A moment hierarchy for spins 1/2 on a sawtooth ring of 11 triangles

All 22 sites have spin s = 1/2. H = Σ J Sᵢ·Sⱼ over 33 bonds:
J = 1 on the path 1–2–…–22, 1–3, 1–21, 1–22, 3–5, 5–7, 7–9, 9–11, 11–13, 13–15, 15–17, 17–19, 19–21
It has 4,194,304 states and 22 site symmetries. Enclose its ground-state energy E₀.

Bounds are rounded outwards (lower ones down, upper ones up). Gaps and percentages come from the printed bounds.

Luttinger–Tisza. As a matrix, J + diag(μ) ⪰ 0 for μ = 2 on {1,3,5,7,9,11,13,15,17,19,21} and 1 on {2,4,6,8,10,12,14,16,18,20,22}. Then H + ½Σ μSᵢ² is a sum of squares, and E₀ ≥ −½Σ μ s(s+1) = −½(11×2×0.75 + 11×1×0.75) ≥ −12.3750. With s² instead, unentangled states have ⟨H⟩ ≥ −4.1250.

Or split H into solvable pieces and their symmetry images, and add up the minima. S(A) sums the spins on the sites A:
  0.5 S(1,2,3)² ≥ 0.5×(1/2)×(3/2) = 0.375 [11 images]
Subtract the squares' s(s+1) terms, 16.5×0.75 = 12.375. So E₀ ≥ 11×0.375 − 12.375 = −8.25. Luttinger–Tisza's optimum would make 0.5 S(1,2,3)² ≈ 0.00, below its minimum.

Singlets on 1–2, 3–4, 5–6, 7–8, 9–10, 11–12, 13–14, 15–16, 17–18, 19–20, 21–22 give E₀ ≤ −11×0.75 = −8.25. That meets the pieces' bound, so E₀ = −8.25 exactly, which tests the numerical ladder.

Matrix-product states of spin 0 keeping 2 multiplets (0.3 s) certify E₀ ≤ −8.24999. From below, minimize ⟨H⟩ over moments that obey ⟨O†O⟩ ≥ 0 for O in a growing span of operators, and two commutator conditions that any ground state meets. Quadratics are Sᵢ·Sⱼ, Sᵢ×Sⱼ and the symmetric traceless tensors SᵢᵃSⱼᵇ. Gaps are relative to the best trial energy, −8.2500:
  the identity and the 22 spins, which is Luttinger–Tisza with the best μ (16 moments, <0.1 s): E₀ ≥ −12.3750, gap 50%
  + quadratics on the 33 bonds (97 moments, <0.1 s): E₀ ≥ −8.25001, gap <0.001%
  + quadratics on 77 pairs within distance 2 (361 moments, 0.2 s): no gain at this precision
  + quadratics on all 231 pairs (1086 moments, 6 s): no gain at this precision
  + ⟨[H, Sᵢ·Sⱼ×Sₖ]⟩ = 0 (1086 moments, 4 s): no gain at this precision
  + ⟨[O†, [H, O]]⟩ ≥ 0 (1086 moments, 12 s): no gain at this precision
  + Sᵢ(Sⱼ·Sₖ) and Sᵢ·Sⱼ×Sₖ on connected sites (1872 moments, 19 s): no gain at this precision
Per site, the exact energy is −0.375.

The quadratics gain 4.12499 in reaching −8.25001. That bound barely changes without Sᵢ·Sⱼ, barely changes without Sᵢ×Sⱼ and barely changes without the tensors.

Uncertified mean ⟨Sᵢ·Sⱼ⟩ in the last relaxation (trial state in brackets), for 165 of the 231 pairs:
  distance 1: −0.374 (−0.375) on 22 pairs like 1–2, −0.002 (0.000) on 11 pairs like 1–3
  distance 2: 0.002 (0.000) on 22 pairs like 1–4, −0.002 (0.000) on 11 pairs like 1–5, −0.002 (0.000) on 11 pairs like 2–4
  distance 3: 0.002 (0.000) on 22 pairs like 1–6, −0.002 (0.000) on 11 pairs like 1–7
  distance 4: 0.002 (0.000) on 22 pairs like 1–8
  distance 5: 0.002 (0.000) on 22 pairs like 1–10
  distance 6: 0.002 (0.000) on 11 pairs like 1–12

With ⟨H⟩ at most the trial energy, quadratics and commutators certify that in any ground state ⟨Sᵢ·Sⱼ⟩, averaged over the 11 pairs like 1–3, is in [−0.033, 0.035], which leaves its sign open. Likewise S(S+1) ≤ 0.1, so the total spin is 0.